A particle in a polyomino of 13 squares with two partitions

· · · A ·
· B C D E
F G H I ·
J K L M ·

A to M are unit squares. Walls of zero thickness stand between D and I and between K and L. Bound the lowest eigenvalue λ of the continuum −∇² in the lettered region, with ψ = 0 on its walls. How is the kinetic energy shared between the directions?

Bounds, including the ranges in percent, are rounded outwards (lower ones down, upper ones up). Gaps and those ranges come from the printed bounds.

Enlarging the region lowers λ, so the enclosing 5×4 box gives λ ≥ π²(1/25 + 1/16) ≥ 1.011. Rounding it into a disc of the same area 13 also lowers it (Faber–Krahn), so λ ≥ 2.4048²π/13 ≥ 1.397. Along a wall-to-wall chord of length ℓ, the kinetic energy is at least π²/ℓ² per unit probability. Summed over the axis-parallel chords through a point, 1/ℓ² is 1/16 + 1/9 = 25/144 in B, C, G and H; 1/16 + 1/4 = 5/16 in D, F and I; 1/9 + 1/4 = 13/36 in K and L; 1/4 + 1/4 = 1/2 in J and M; 1/16 + 1 = 17/16 in E; 1/4 + 1 = 5/4 in A. So λ ≥ 25π²/144 ≥ 1.713.

The inscribed 2×2 rectangle BCGH gives λ ≤ π²/2 ≤ 4.935. A better trial state mixes the normalized ground states of four rectangles, each extended by zero: u₁ on BCGH (2×2, level 4.935), u₂ on FGJK (2×2, level 4.935), u₃ on HILM (2×2, level 4.935) and u₄ on FGHI (4×1, level 10.49). Where they overlap, (∫uᵢuⱼ, ∫∇uᵢ·∇uⱼ) is (0.101, −0.500) for u₁u₂ and u₁u₃; (0.509, 1.58) for u₁u₄; (0.360, 1.12) for u₂u₄ and u₃u₄. These are rounded to the safe side, and ψ = 10u₁ + 7u₂ + 7u₃ + u₄ has ∫ψ² ≥ 247.54 and ∫|∇ψ|² ≤ 910.58, so λ ≤ 3.679.

Hersch's method gives each shared edge its own number p, and adds p∫ψ² over that edge to the energy on one side and −p∫ψ² on the other, which changes nothing in total. Each square then separates into intervals with these Robin coefficients at their ends (∞ at walls), and λ is at least the lowest square's level. The table gives each interval's two coefficients and its ground state, with rounded constants and coordinates measured within the square, and adds up the exact levels, each rounded down.

square | x ends: ground state | y ends: ground state | level ≥
A | (∞, ∞): sin(πx) | (−2.7, ∞): sinh(2.67(1−y)) | 9.869 − 7.153 = 2.716
B | (∞, −0.2): sin(1.43x) | (−0.8, ∞): sin(0.759(1−y)) | 2.050 + 0.576 = 2.626
C | (0.2, 1.8): sin(1.17(1−x) + 0.57) | (−0.6, ∞): sin(1.05(1−y)) | 1.359 + 1.108 = 2.467
D | (−1.8, 2.7): sinh(1.78(1−x) + 0.79) | (∞, 2.7): sin(2.41y) | −3.165 + 5.819 = 2.654
E | (−2.7, ∞): sinh(2.67(1−x)) | (∞, ∞): sin(πy) | −7.153 + 9.869 = 2.716
F | (∞, −1.2): sinh(0.790x) | (0.4, ∞): sin(1.79(1−y)) | −0.625 + 3.206 = 2.581
G | (1.2, −0.1): cos(0.841x − 0.96) | (1.3, 0.8): cos(1.32y − 0.78) | 0.707 + 1.746 = 2.453
H | (0.1, 1.2): cos(0.985x − 0.10) | (1.3, 0.6): cos(1.25y − 0.80) | 0.969 + 1.566 = 2.535
I | (−1.2, ∞): sinh(0.790(1−x)) | (0.5, ∞): sin(1.84(1−y)) | −0.625 + 3.373 = 2.748
J | (∞, −0.6): sin(1.05x) | (∞, −0.4): sin(1.26y) | 1.108 + 1.598 = 2.706
K | (0.6, ∞): sin(1.88(1−x)) | (∞, −1.3): sinh(0.978y) | 3.533 − 0.956 = 2.577
L | (∞, 0.6): sin(1.88x) | (∞, −1.3): sinh(0.978y) | 3.533 − 0.956 = 2.577
M | (−0.6, ∞): sin(1.05(1−x)) | (∞, −0.5): sin(1.17y) | 1.108 + 1.358 = 2.466

Hence λ ≥ 2.453, set by G. Subdividing tightens this. Each row below uses the optimal p on its grid for the lower bound, and Rayleigh–Ritz with piecewise biquadratic functions for the upper one. Graded parts grow as 1:3:5:… from both ends.

parts per side | numbers p | functions | lower | upper | gap/upper | time
1 | 15 | 31 | 2.534 | 3.245 | 22% | 5 ms
2 equal | 82 | 165 | 2.746 | 3.162 | 13% | 10 ms
4 equal | 372 | 745 | 2.891 | 3.115 | 7.2% | 30 ms
8 equal | 1576 | 3153 | 2.976 | 3.092 | 3.8% | 0.1 s
8 graded | 1576 | 3153 | 3.022 | 3.076 | 1.8% | 0.1 s
16 graded | 6480 | 12961 | 3.054 | 3.072 | 0.59% | 0.6 s

The certificate's 2.453 closes 54% of the gap between the chords' 1.713 and the upper bound 3.072.

Let T be the ground state's kinetic energy along the x axis. Multiplying that term by t is the same as dividing lengths along the axis by √t, and the new level is at most 3.072 + (t − 1)T.

t | lower | upper | hence
0.25 | 1.867 | 1.883 | T ≤ 1.61
0.64 | 2.527 | 2.550 | T ≤ 1.52
0.81 | 2.778 | 2.803 | T ≤ 1.55
1.21 | 3.327 | 3.358 | T ≥ 1.21
1.44 | 3.624 | 3.658 | T ≥ 1.25
4 | 6.412 | 6.472 | T ≥ 1.11

With 3.054 ≤ λ ≤ 3.072, T is 40% to 50% of λ along x (the best trial state has 45.2%).